The band edge of a layered potential

(a) A particle on the line has H = −d²/dx² + V (ħ²/2m = 1). V is periodic, and each period has layers of widths w = (1, 1, 1/2, 1/2) and heights h = (0, 4, 8, 10). Enclose the bottom E₀ of the spectrum.
(b) As in (a), with h = (0, 10, 8, 10).

Bounds are rounded outwards (lower ones down, upper ones up), the free gap is rounded down, and the rank-one test's sum is rounded up. Percentages come from the rounded numbers as printed.

(a) The bottom belongs to a periodic function, and H ≥ V + W′ − W² for any W. The mean of V is μ = (4 + 4 + 5)/3 = 13/3, an upper bound. With W′ = μ − V, W passes the interfaces at 0, 13/3, 14/3, 17/6, 0 plus a constant, so centring it gives E₀ ≥ 13/3 − (7/3)² = −10/9 > −1.12, no better than min V.

On one period −d²/dx² ≥ Δ(1 − |1⟩⟨1|), with Δ ≤ 4π²/(Σw)², the free gap, and |1⟩ the normalized constant. By Cauchy–Schwarz, H ≥ E if E < Δ and Σw/(h + Δ − E) ≤ Σw/Δ. Here 4π²/9 > 13/3 = Δ, and E = 2 passes the rank-one test: 3/7 + 3/19 + 3/62 + 3/74 ≤ 0.676 ≤ 9/13. So E₀ ≥ 2.

For an upper bound let g be periodic with mean zero and g″ = V − μ, so that ∫Vg = −∫g′². At depth t in each layer, the first-order correction is
  g = −5/36 + 37t/12 − 13t²/6: ∫g′² = 1039/432, ∫g² = 151/270
  g = 7/9 − 5t/4 − t²/6: ∫g′² = 871/432, ∫g² = 191/1080
  g = −23/36 − 19t/12 + 11t²/6: ∫g′² = 313/864, ∫g² = 13621/34560
  g = −35/36 + t/4 + 17t²/6: ∫g′² = 1489/864, ∫g² = 2963/11520
In all ∫g′² = 937/144, ∫g² = 4795/3456 and ∫(V − μ)g² = 2723/6480. So 1 + (2/3)g gives E₀ ≤ 13/3 + (−937/162 + 2723/14580)/(3 + 4795/7776) < 2.79.

So 2.00 ≤ E₀ ≤ 2.79, a gap of 47% of the depth below V's mean (1.68). Numerically (uncertified) E₀ ≈ 2.654. On the same scale the lower bounds −1.12 and 2.00 miss it by 225% and 39%, and the upper bounds 4.34 and 2.79 by 100% and 8.1%.

(b) The mean of V is μ = (10 + 4 + 5)/3 = 19/3, an upper bound. With W′ = μ − V, W passes the interfaces at 0, 19/3, 8/3, 11/6, 0 plus a constant, so centring it gives E₀ ≥ 19/3 − (19/6)² = −133/36 > −3.70, no better than min V.

Here 4π²/9 > 13/3 = Δ, and E = 7/3 passes the rank-one test: 1/2 + 1/12 + 1/20 + 1/24 ≤ 0.675 ≤ 9/13. So E₀ ≥ 7/3 > 2.33.

At depth t in each layer, the first-order correction is
  g = 19/36 + 37t/12 − 19t²/6: ∫g′² = 1447/432, ∫g² = 1171/1080
  g = 4/9 − 13t/4 + 11t²/6: ∫g′² = 1351/432, ∫g² = 551/1080
  g = −35/36 + 5t/12 + 5t²/6: ∫g′² = 325/864, ∫g² = 2255/6912
  g = −5/9 + 5t/4 + 11t²/6: ∫g′² = 2149/864, ∫g² = 617/11520
In all ∫g′² = 1345/144, ∫g² = 6823/3456 and ∫(V − μ)g² = −1379/324. So 1 + g gives E₀ ≤ 19/3 + (−1345/144 − 1379/324)/(3 + 6823/3456) = 61887/17191 < 3.60.

So 2.33 ≤ E₀ ≤ 3.60, a gap of 44% of the depth below V's mean (2.87). Numerically (uncertified) E₀ ≈ 3.467. On the same scale the lower bounds −3.70 and 2.33 miss it by 250% and 40%, and the upper bounds 6.34 and 3.60 by 100% and 4.6%.